Frenkel–Kontorova chain in the potential 0.3(1 − cos x) + 0.4(1 − cos 2x)

An infinite classical chain has atoms at real positions xᵢ, measured as phases of the substrate (radians in H), and H = Σ [W(xᵢ₊₁ − xᵢ) + V(xᵢ)], with W(d) = (d − a)²/2 and V(x) = 0.3(1 − cos x) + 0.4(1 − cos 2x). Bound the least energy per site, E₀, over all configurations and mean spacings, for a = 35°, 65°, 80°, 110°, 150° and 160°.

Bounds are rounded outwards (lower ones down, upper ones up). Gaps come from the printed bounds.

Give the link from x to y the energy W(y − x) + (V(x) + V(y))/2 + u(y) − u(x). For any bounded u the last two terms telescope, so the cheapest link bounds E₀ from below. The symmetry (x, y) → (−y, −x) allows an odd u, so take u = Σ bₘ sin mx, with m = 1 to n. A linear program chooses the bₘ, and interval arithmetic on a refined grid, with a bound on the curvature between its points, proves each minimum. By periodicity only |y − x − a| ≤ π matters.

For a = 35°, the trial state, from a search of periodic ones, has every x = 0°. It gives E₀ ≤ 0.18658, while states with mean steps of 51.4° and 60° lie 229% and 270% higher (such comparisons use unrounded energies, and omit rivals with periods over 7 sites, which can lie closer or slightly lower). With u = 0 a cheapest link runs from about −12° to 12°, and changes sin x by 0.42, which a chain cannot do on average. Percentages are relative to the upper bound.

n | bₘ | lower bound | gap
0 | – | 0.0595 | 68%
1 | 0.6 | 0.18653 | 0.027%

For a = 65°, the trial state takes x = −10.2°, 10.2°, 49.6°, 147.3°, 212.7°, 310.4° and repeats 360° further on, a mean step of 60°. It gives E₀ ≤ 0.59983, while states with mean steps of 51.4° and 72° lie 0.047% and 3.1% higher. With u = 0 a cheapest link runs from about −23° to 23°, and changes sin x by 0.78.

n | bₘ | lower bound | gap
0 | – | 0.200 | 67%
1 | 0.34 | 0.418 | 30%
2 | 0.383, 0.095 | 0.5334 | 11%
3 | 0.292, 0.114, 0.050 | 0.5658 | 5.7%
5 | not listed | 0.59739 | 0.41%
8 | not listed | 0.59872 | 0.19%

For a = 80°, the trial state takes x = 0°, 44°, 145.7°, 214.3°, 316° and repeats 360° further on, a mean step of 72°. It gives E₀ ≤ 0.62046, while states with mean steps of 90° and 60° lie 2.1% and 5.9% higher. With u = 0 a cheapest link runs from about −28° to 28°, and changes sin x by 0.94.

n | bₘ | lower bound | gap
0 | – | 0.299 | 52%
1 | 0.26 | 0.5217 | 16%
2 | 0.267, 0.035 | 0.5798 | 6.6%
3 | 0.1858, 0.0421, 0.0428 | 0.6072 | 2.1%
5 | not listed | 0.61556 | 0.79%
8 | not listed | 0.62031 | 0.024%

For a = 110°, the trial state takes x = 41.1°, 180°, 318.9° and repeats 360° further on, a mean step of 120°. It gives E₀ ≤ 0.60381, while states with mean steps of 102.9° and 90° lie 5.4% and 12% higher. With u = 0 a cheapest link runs from about 19° to 145°, and changes sin x by 0.25.

n | bₘ | lower bound | gap
0 | – | 0.493 | 18%
1 | 0.08 | 0.503 | 17%
2 | 0.156, −0.073 | 0.5930 | 1.8%
3 | 0.099, −0.079, 0.053 | 0.59928 | 0.75%
5 | not listed | 0.60371 | 0.017%

For a = 150°, the trial state takes x = 0°, 180° and repeats 360° further on, a mean step of 180°. It gives E₀ ≤ 0.43708, while states with mean steps of 154.3° and 144° lie 22% and 32% higher. With u = 0 a cheapest link runs from about 9° to 167°, and changes sin x by 0.069.

n | bₘ | lower bound | gap
0 | – | 0.3377 | 23%
1 | 0.03 | 0.3388 | 22%
2 | 0.005, −0.255 | 0.43698 | 0.023%

For a = 160°, the trial state takes x = 0°, 180° and repeats 360° further on, a mean step of 180°. It gives E₀ ≤ 0.36093, while states with mean steps of 154.3° and 144° lie 48% and 69% higher. With u = 0 a cheapest link runs from about 6° to 171°, and changes sin x by 0.052.

n | bₘ | lower bound | gap
0 | – | 0.3168 | 12%
1 | 0.02 | 0.3173 | 12%
2 | 0, −0.17 | 0.36089 | 0.011%

The lower bounds took 6 s.